The saturation field of the Hubbard model on the square-octagon lattice

Spin-½ electrons move on an infinite two-dimensional lattice with sites A, B, C and D in each cell. Each cell's bonds, with the far end's cell offset in brackets, are of two types:
  α (in squares): A–B, A–D, B–C, C–D
  β (between squares): A–C(1,0), B–D(0,1)
Each site has three bonds.

  H = −Σ_bonds t T_ij + Σ_sites (U/2) q_i²,

with T_ij = Σ_σ (c†_iσ c_jσ + h.c.) and q_i = n_i − 1. Here t = 1 and U = 6. There is n = 1 electron per site. A field adds −ω times the total Sᶻ. What is the least ω = ω_c at which the state with all spins up is a ground state?

Bounds are rounded outwards (lower ones down, upper ones up), and Lanczos's values of Δ up. Percentages come from the printed bounds.

A lower bound on ω_c. The polarized state cannot hop, and is an eigenstate of H with energy 0 per site. If one flipped spin changes H by Δ, a dilute gas of them wins for ω < −Δ. Apply S⁻_A − S⁻_B + S⁻_C − S⁻_D, summed over the cells R with phase exp(ik·R) at k = (π, π). Lanczos's recursion from this state has the diagonal elements 0, 6, 6, 6, 6 and squared couplings 12, 32/3, 22/3, 102/11. Two vectors give Δ = 3 − √(9 + 12) ≤ −1.5825, and further ones −1.8489, −1.8881 and −1.8961.
A larger basis has every configuration, up to translation, that H reaches in a few steps from a flip within one site. With 112 of them, the lowest Δ is about −1.360 at k = (0, 0), −1.591 at (0, π/2), −1.691 at (0, π), −1.611 at (π/3, π/3), −1.821 at (2π/3, 2π/3), −1.816 at (π, π/2) and −1.897 at (π, π). At k = (π, π) the proved bounds are:
steps | configurations | ω_c is at least
1 | 16 | 1.5825
2 | 36 | 1.8506
3 | 68 | 1.8886
4 | 112 | 1.8967
6 | 228 | 1.8988
9 | 484 | 1.8989
Going on to 836 configurations adds nothing at this precision.
The flip can also fall apart. A hole at k = (π, π) changes H by at most 0.0000, and a distant down electron at k = (0, 0) by at most 0.0000, which together prove nothing.

An upper bound. Spread the terms of one cell of H − ωSᶻ over equivalent places in a cluster operator h, or in several (I, II, …). The whole is then a positive sum of symmetric copies of these, so if all spins up is lowest in each, it is an exact ground state. The table has the least ω for which this was proved, with each type of term's total shared equally and with the shares optimized. In equal sharing, each of several clusters counts once for every symmetric copy that it has per cell. All sites are equivalent. Sites are named by position, so B10 is site B of cell (1,0).
row | sites | bonds | equal weights | optimized | excess over 1.8989 | seconds
(a) | A00 B00; A00 C10 | 1α; 1β | 3.709 | 3.709 | 95% | <0.1
(b) | A00 B00 D01 | 1α 1β | 4.074 | 3.003 | 58% | <0.1
(c) | A00 B00 C00 D01 | 2α 1β | 3.877 | 2.606 | 37% | 0.1
(d) | A00 B00 C00 D00 D01 | 4α 1β | 3.466 | 2.444 | 29% | 0.3
(e) | A00 B00 C00 D00 D01 C10 | 4α 2β | 3.176 | 2.290 | 21% | 0.7
(f) | A00 B00 C00 D00 A01 C01 D01 | 6α 1β | 5.378 | 2.230 | 17% | 3
(g) | A01 B10 A11 B11 C11 D11 D12 | 4α 3β | 3.860 | 2.190 | 15% | 3

Row (a), with sites numbered from 1 as listed, has bonds α 12 in I and β 12 in II. At ω = 3.71, take
  h on I = −4 T_12 + 8(q_1² + q_2²)/2 − 9.893(Sᶻ_1 + Sᶻ_2)/2.
  h on II = −2 T_12 + 4(q_1² + q_2²)/2 − 4.947(Sᶻ_1 + Sᶻ_2)/2.
All spins up has −4.9465 and −2.4735. With Sᶻ lower by ½, 1, 3/2, … the lowest levels exceed that by about 2.47, 0.002, 7.42, 9.89 on I; 1.24, 0.001, 3.71, 4.95 on II. So ω_c ≤ 3.71. The table's 3.709 has a separate certificate, not shown, with less rounded coefficients.

Row (b) has bonds α 12, β 23. At ω = 3.01, take
  h = −4 T_12 − 2 T_23 + 3.632 q_1² + 8.888 q_2² − 0.52 q_3² − 4.093 Sᶻ_1 − 6.015 Sᶻ_2 − 1.932 Sᶻ_3.
All spins up has −6.02. The levels exceed that by about 0.005, 0.01, 0.91, 2.26, 9.62, 12.04. So ω_c ≤ 3.01. The table's 3.003 has a separate certificate.

Row (d) has bonds α 12 14 23 34, β 25. At ω = 2.45, take
  h = −3.436(T_12 + T_23)/2 − 0.564(T_14 + T_34)/2 − 2 T_25 + 3.372(q_1² + q_3²)/2 + 7.603 q_2² − 0.136 q_4² + 1.161 q_5² − 3.132(Sᶻ_1 + Sᶻ_3)/2 − 4.434 Sᶻ_2 − 0.463 Sᶻ_4 − 1.771 Sᶻ_5.
All spins up has −4.9. The levels exceed that by about 0.003, 0.006, 0.15, 0.48, 1.44, 1.83, 2.81, 3.27, 8.75, 9.80. So ω_c ≤ 2.45. The table's 2.444 has a separate certificate.

Row (e) has bonds α 12 14 23 34, β 16 25. At ω = 2.29, take
  h = −1.912 T_12 − 1.829(T_14 + T_23)/2 − 0.259 T_34 − 2(T_16 + T_25)/2 + 9.576(q_1² + q_2²)/2 + 1.688(q_3² + q_4²)/2 + 0.736(q_5² + q_6²)/2 − 5.838(Sᶻ_1 + Sᶻ_2)/2 − 1.71(Sᶻ_3 + Sᶻ_4)/2 − 1.612(Sᶻ_5 + Sᶻ_6)/2.
All spins up has −4.58. The levels exceed that by about 0.39, 0.0003, 0.48, 0.43, 1.06, 1.04, 1.85, 1.88, 3.85, 4.29, 8.37, 9.16. So ω_c ≤ 2.29.

Row (g) is best, and equal weights reach only 3.176. Result: 1.8989 ≤ ω_c ≤ 2.19. So no larger complex can lie more than 0.2911 per flip below the best of the trial states. The upper bound comes from row (g), by a separate certificate that is not shown.